A wire network of seven cells at flux 3/10 per square

1 2 · · ·
3 4 5 6 7

Equal digits mark the unit squares of one cell, and thin wires follow the cells' outlines. With f = 3/10 flux quanta per square, bound the lowest eigenvalue λ of (−i d/ds − a)², where a is the vector potential along a wire and junctions are Kirchhoff. In a superconductor, λ sets the Little–Parks shift of Tc.

Bounds are rounded outwards (lower ones down, upper ones up). Percentages come from the printed bounds.

From the picture's lower left corner, the junctions are at A(1, 2), B(0, 1), C(1, 1), D(2, 1), E(3, 1), F(4, 1), G(1, 0), H(2, 0), I(3, 0), J(4, 0). A ring of length P whose flux is δ from an integer costs at least (2πδ/P)². Share out each wire's kinetic energy among rings:

cells enclosed | wires | P | flux | level | share | share×level ≥
1 | AB AC BC | 4 | 3/10 | 9π²/400 | 1/4 | 0.055
2 | AC AD CD | 4 | 3/10 | 9π²/400 | 1/4 | 0.055
3 | BC BG CG | 4 | 3/10 | 9π²/400 | 1/4 | 0.055
7 | FJ FJ′ | 4 | 3/10 | 9π²/400 | 1/2 | 0.111
1, 2 | AB AD BC CD | 6 | 3/5 | 4π²/225 | 1/4 | 0.043
1, 3 | AB AC BG CG | 6 | 3/5 | 4π²/225 | 1/4 | 0.043
2, 4 | AC AD CG DH GH | 6 | 3/5 | 4π²/225 | 1/4 | 0.043
3, 4 | BC BG CD DH GH | 6 | 3/5 | 4π²/225 | 1/4 | 0.043
4, 5 | CD CG DE EI GH HI | 6 | 3/5 | 4π²/225 | 1/4 | 0.043
5, 6 | DE DH EF FJ HI IJ | 6 | 3/5 | 4π²/225 | 1/2 | 0.087
6, 7 | EF EI FJ′ IJ | 6 | 3/5 | 4π²/225 | 1/2 | 0.087
1, 2, 3, 4, 5 | AB AD BG DE EI GH HI | 10 | 3/2 | π²/100 | 1/4 | 0.024

No wire's shares may exceed 1 in all, and each wire collects share×level from every ring through it. The phase θ is for later.

wire | cells beside it | ℓ | θ = 2πf∫x dy | share used | cost per probability
AB | 1 | 2 | 0 | 1 | 0.055 + 0.043 + 0.043 + 0.024 = 0.165
AC | 1, 2 | 1 | −3π/5 | 1 | 0.055 + 0.055 + 0.043 + 0.043 = 0.196
AD | 2 | 2 | −6π/5 | 1 | 0.055 + 0.043 + 0.043 + 0.024 = 0.165
BC | 1, 3 | 1 | 0 | 1 | 0.055 + 0.055 + 0.043 + 0.043 = 0.196
BG | 3 | 2 | 0 | 1 | 0.055 + 0.043 + 0.043 + 0.024 = 0.165
CD | 2, 4 | 1 | 0 | 1 | 0.055 + 0.043 + 0.043 + 0.043 = 0.184
CG | 3, 4 | 1 | −3π/5 | 1 | 0.055 + 0.043 + 0.043 + 0.043 = 0.184
DE | 5 | 1 | 0 | 1 | 0.043 + 0.087 + 0.024 = 0.154
DH | 4, 5 | 1 | −6π/5 | 1 | 0.043 + 0.043 + 0.087 = 0.173
EF | 6 | 1 | 0 | 1 | 0.087 + 0.087 = 0.174
EI | 5, 6 | 1 | −9π/5 | 1 | 0.043 + 0.087 + 0.024 = 0.154
FJ | 6, 7 | 1 | −12π/5 | 1 | 0.111 + 0.087 = 0.198
FJ′ | 7 | 3 | −3π | 1 | 0.111 + 0.087 = 0.198
GH | 4 | 1 | 0 | 1 | 0.043 + 0.043 + 0.043 + 0.024 = 0.153
HI | 5 | 1 | 0 | 1 | 0.043 + 0.087 + 0.024 = 0.154
IJ | 6 | 1 | 0 | 1 | 0.087 + 0.087 = 0.174

The cheapest wire bounds the whole, so λ ≥ 0.153, set by GH. From above, London's trial state has constant modulus. If its phase winds (0, 0, 0, 1, 0, 0, 0) times around the cells, its loop currents 2πj obey Kirchhoff's equations, with lengths as resistances and winding − flux as the source:

4j₁ − j₂ − j₃ = −3/10
−j₁ + 4j₂ − j₄ = −3/10
−j₁ + 4j₃ − j₄ = −3/10
−j₂ − j₃ + 4j₄ − j₅ = 1 − 3/10
−j₄ + 4j₅ − j₆ = −3/10
−j₅ + 4j₆ − j₇ = −3/10
−j₆ + 4j₇ = −3/10

Thus j ≈ (−0.111461, −0.072922, −0.072922, 0.119774, −0.075061, −0.120016, −0.105004), and Σj×(right side) ≈ 0.25106. Times 4π², over the total length 21, this gives λ ≤ 0.4720. The windings (0, 0, 1, 0, 0, 0, 0) give the next-lowest value, 0.5545.

Solving on each wire gives an exact count. The levels below k² number Σ⌊kℓ/π⌋ plus the negative pivots of the Hermitian matrix with diagonal Σ cot kℓ and off-diagonals −Σexp(iθ)/sin kℓ.

Here every kℓ is below π, so only the pivots count.

k | pivots, A to J | count
0.6281 | 2.03, 1.48, 2.23, 3.13, 3.21, 1.53, 1.65, 1.65, 1.27, 0.00054 | 0
0.6282 | 2.03, 1.48, 2.23, 3.13, 3.21, 1.53, 1.64, 1.65, 1.26, −0.00088 | 1

The count gives 0.39450 ≤ λ ≤ 0.39464. The rings reach 39% of that upper bound, and London's exceeds it by 20%.

The three methods at this and other fields:

flux f | rings' bound, best shares | λ | London's bound | windings
1/20 | 0.00980 | 0.0170 to 0.0171 | 0.0172 | (0, 0, 0, 0, 0, 0, 0)
1/10 | 0.0384 | 0.0672 to 0.0673 | 0.0685 | (0, 0, 0, 0, 0, 0, 0)
1/5 | 0.137 | 0.232 to 0.233 | 0.274 | (0, 0, 0, 0, 0, 0, 0)
3/10 | 0.159 | 0.39450 to 0.39464 | 0.472 | (0, 0, 0, 1, 0, 0, 0)
2/5 | 0.201 | 0.456 to 0.457 | 0.562 | (1, 0, 0, 1, 0, 1, 0)
1/2 | 0.333 | 0.436 to 0.437 | 0.557 | (0, 1, 1, 0, 1, 0, 1)